Quantum free energy of a quartic oscillator at T = 2

With ħ and Boltzmann's constant 1, H = p²/2 + V on the whole line, and V = (1/4)x⁴ + x². Bound F = −T ln Z, where Z = tr e^(−H/T).

Bounds are rounded outwards (lower ones down, upper ones up), and the gaps between them come from the printed numbers, unless stated otherwise.

Take a Gaussian state centred at 0 with variances 3/5 in x and 2 in p. By Wick, ⟨x⁴⟩ = 27/25 and ⟨x²⟩ = 3/5, so ⟨H⟩ = 1 + 27/100 + 3/5 = 187/100. The variances' product is (n + ½)² = 6/5, and that Bose occupation n gives the entropy S = (n + 1)ln(n + 1) − n ln n ≈ 1.0540. Any state has ⟨H⟩ − TS ≥ F (Gibbs–Bogoliubov), so F ≤ −0.2380.

Oscillator states |n⟩ of frequency 2 have ⟨H⟩ = (3/32)n² + (51/32)n + 51/64, whose lowest values are 0.797, 2.484, 4.359, 6.422, 8.672. By Peierls's inequality their Boltzmann factors sum to at most Z, so all those with n ≤ 39 together give F ≤ −0.2476.

From below, V = (3/2)x² − 1/4 + P with P = (1/4)(x² − 1)² ≥ 0. Dropping P lowers every level, and leaves a harmonic well with floor −1/4 and ω² = 3. The floor plus T ln(2 sinh(ω/2T)), about −0.2500 − 0.2256, gives F ≥ −0.4756.

Golden–Thompson, tr e^(A+B) ≤ tr e^A e^B, puts F above its classical value: Z ≤ √(T/2π) ∫e^(−V/T). The first factor is 0.5642, and interval arithmetic puts the integral at most 2.102, so F ≥ −0.3411. Keeping ω²x²/2 with the kinetic energy, for ω = 2, Mehler's kernel gives Z ≤ √(ω/(2π sinh(ω/T))) ∫exp((κx² − V)/T) with κ = ω²/2 − Tω tanh(ω/2T) ≈ 0.1515. The first factor is 0.52044, and with κ unrounded the integral is at most 2.1996, so F ≥ −0.2704.

Jensen's inequality for paths about their centroid (Feynman–Hibbs) smears V with variance 1/(12T) = 1/24 into (1/4)x⁴ + (17/16)x² + 11/256. The same formula then bounds Z from below, with an integral of at least 2.02087, so F ≤ −0.2623. Binding paths to their centroid with frequency ω = 2 (Feynman–Kleinert) cuts the variance to v = (T/ω²)(u coth u − 1) ≈ 0.0409884, where u = ω/2T, and adds T ln(sinh u/u) − ω²v/2 ≈ 0.000673. The potential is then about 0.25x⁴ + 1.061x² + 0.04292. Unrounded, it gives an integral of at least 2.0215, so F ≤ −0.2629.

Another split, picked for its gap in a larger basis, is V = 4x² − 9 + P with P = (1/4)(x² − 6)². Now keep P, and let Π project on the harmonic well's lowest states. The levels of ΠHΠ bound F from above. Replacing P by the smaller PΠ(ΠPΠ)⁻¹ΠP (Bazley–Fox) bounds it from below, and changes only finitely many harmonic levels, so the rest sum exactly. Gaps are relative to the estimated mean energy above V's minimum, Δ ≈ 1.92.
states | F ≥ | F ≤ | gap/Δ | time
2 | −3.017 | 0.243 | 170% | <0.01 s
4 | −0.592 | −0.156 | 23% | <0.01 s
6 | −0.284 | −0.245 | 2.0% | <0.01 s
8 | −0.2641 | −0.2613 | 0.15% | <0.01 s
12 | −0.263138 | −0.263114 | 0.0013% | <0.01 s
16 | −0.2631335 | −0.2631330 | 2.6×10⁻⁵% | <0.01 s
With 8 states the first levels lie in [0.7825, 0.7826], [2.4672, 2.4674], [4.3596, 4.3598], [6.4125, 6.4127], [8.58, 8.64]. With the first split, 12 states would leave an unrounded gap of 0.011% of Δ. That split's harmonic bound beats the first row's lower bound.

These are the bounds on F over a range of temperatures, with each simple method's parameters chosen anew.
T | harmonic: F ≥ | classical: F ≥ | Mehler: F ≥ | 16 states | Gaussian: F ≤ | Peierls: F ≤ | Hibbs: F ≤ | Kleinert: F ≤
8 | −12.070 | −10.984 | −10.958 | [−10.969, −10.912] | −10.770 | −10.843 | −10.950 | −10.950
4 | −3.567 | −3.125 | −3.080 | [−3.075, −3.073] | −3.002 | −3.028 | −3.073 | −3.073
2 | −0.476 | −0.342 | −0.271 | [−0.264, −0.263] | −0.238 | −0.247 | −0.262 | −0.262
1 | 0.497 | 0.459 | 0.579 | [0.585, 0.586] | 0.594 | 0.594 | 0.590 | 0.587
1/2 | 0.711 | 0.553 | 0.758 | [0.765, 0.766] | 0.769 | 0.768 | 0.787 | 0.767